Extended Bose–Hubbard model on the simple cubic lattice at filling 1/2

Each site of the infinite simple cubic lattice holds any number of bosons, n = b†b. A site has 6 neighbours.
H = −Σ_⟨ij⟩ K_ij + 0.2 Σ_⟨ij⟩ n_i n_j + Σ u_i, with K_ij = b_i†b_j + h.c. and u = 2n(n − 1).
Bound e, the lowest energy per site at mean density ⟨n⟩ = 1/2.

Bounds and percentage ranges are rounded outwards (lower ends down, upper ends up). Gaps and other percentages come from the printed numbers.

Anderson's bound writes H as a sum of overlapping cluster Hamiltonians h, each at least its lowest level. A chemical potential handles the density: replacing u by v = u + 3.5n shifts e by 1.75. Each h conserves N = Σ n, so small N can be diagonalized (levels at or near the minimum are rounded down, to certified floors). For the tail of large N, h is bounded by a sum of one-site floors, since ±K_ij ≤ n_i + n_j, and n_i n_j ≥ 0.
A bond has h = −K₁₂ + 0.2n₁n₂ + (1/6)(v₁ + v₂). On |1, 1⟩, |2, 0⟩ (symmetrized) it is [41/30, −2; −2, 11/6]. For N = 0…3 the lowest levels are 0, −0.4167, −0.414, 0.014. For whole n the floor is (1/3)n² − 0.75n ≥ 0.3n − 23/30 on each end, so h ≥ 0.3N − 23/15, which is at least −0.3334 from N = 4 on. So e ≥ −1.75 + 3 × (−0.4167) ≥ −3.001.

For the star of bonds around a site, let h be 0.57u + 2.03n at the centre, plus the mean of 0.43u + 2.02n − 3K + 0.6n n_centre over its 6 neighbours. For N = 0…7 the lowest levels are 0, −0.306, −0.483, −0.5633, −0.5636, −0.492, −0.354, −0.153, and none is below 0.109 from there to N = 14. For whole n the floor is 1.14n² − 2.11n ≥ 0.41n − 1.38 on the centre and (43/300)n² − (23/75)n ≥ 0.41n − 0.86 on each of 6 tips, so h ≥ 0.41N − 6.54, which is at least −0.39 from N = 15 on. The stars add up to H with u replaced by u + 4.05n, so e ≥ −2.025 − 0.5636 ≥ −2.589.

Trial states bound e from above. The best Gutzwiller product of one-site states that was found has probabilities P(0), P(1), … ≈ 0.572, 0.361, 0.063, 0.004, <0.001, … with |⟨b⟩| = 0.70. From its unrounded amplitudes, on-site energy 0.3088, neighbours' interaction 0.15 and hopping −2.91978 give e ≤ −2.460. Products of clusters of 2 sites, holding 1/6 of the bonds, give −2.464. Those of 4 sites, holding 1/3 of the bonds, give −2.467.

In the table, a cluster's bonds first have equal weights within a class, each with its share of its ends. Then each u, n, K_ij and n_i n_j gets its own weight. The chemical potential is optimized for every entry. Sectors up to the listed N are certified one by one, on symmetric states, which hold the lowest level by Perron–Frobenius. Gaps from the reweighted bounds to −2.467 are relative to T = 2.92, the size of the hopping energy in the cluster product.
clusters | sites | N ≤ | states in the largest sector | e ≥ (equal) | e ≥ (reweighted) | gap | seconds
bonds | 2 | 24 | 13 | −3.001 | −3.001 | 18% | 0.05
4-rings | 4 | 8 | 29 | −2.717 | −2.717 | 8.6% | 0.03
two 4-rings on one bond | 6, 6 | 12 | 1596 | −2.641 | −2.632 | 5.7% | 0.8
stars | 7 | 14 | 388 | −2.590 | −2.589 | 4.2% | 0.3

Once averaged over the lattice's symmetries, a state has the same ⟨n⟩, ⟨u⟩ and ⟨K⟩ throughout each class, and reweighting exploits that. The optimum of the equally weighted stars has these uncertified averages:
part | averages | its best share of the class's u or K
α: 1 site of degree 6 | ⟨n⟩ = 0.51, ⟨u⟩ = 0.266 | 0.57
β: 6 sites of degree 1 | ⟨n⟩ = 0.49, ⟨u⟩ = 0.220 | 0.43
6 bonds α–β | ⟨K⟩ = 0.98 | 1.00
After reweighting, ⟨u⟩ = 0.244 on sites and ⟨K⟩ = 0.98 on bonds. Leaving the weights of n or of u unoptimized gives −2.589 or −2.590. With all weights free, also making equivalent sites agree on every P(n) up to n = 4 adds nothing visible. At the reweighted optimum (−2.589) the 7-site cluster has N = 3 and 4 with weights 0.50 and 0.50, and P(n) ≈ 0.559, 0.384, 0.055, 0.002, <0.001, … on a site of degree 6, against 0.571, 0.363, 0.062, 0.004, <0.001, … in the cluster product. Thus −2.589 ≤ e ≤ −2.467, and the Gutzwiller bound is too high by 0.23% to 4.5% of T.

With the hopping scaled by s, using reweighted stars:
s | e ≥ | Gutzwiller e ≤ | its largest |⟨b⟩|
1/4 | −0.444 | −0.361 | 0.64
1/2 | −1.134 | −1.027 | 0.68
3/4 | −1.855 | −1.735 | 0.69
5/4 | −3.328 | −3.194 | 0.70
3/2 | −4.070 | −3.931 | 0.70
2 | −5.560 | −5.415 | 0.70
As e is concave in s, the true hopping energy at s = 1 is at least (−5.56 + 2.467)/1 = −3.093 and at most (−2.467 + 0.444)/0.75 < −2.697.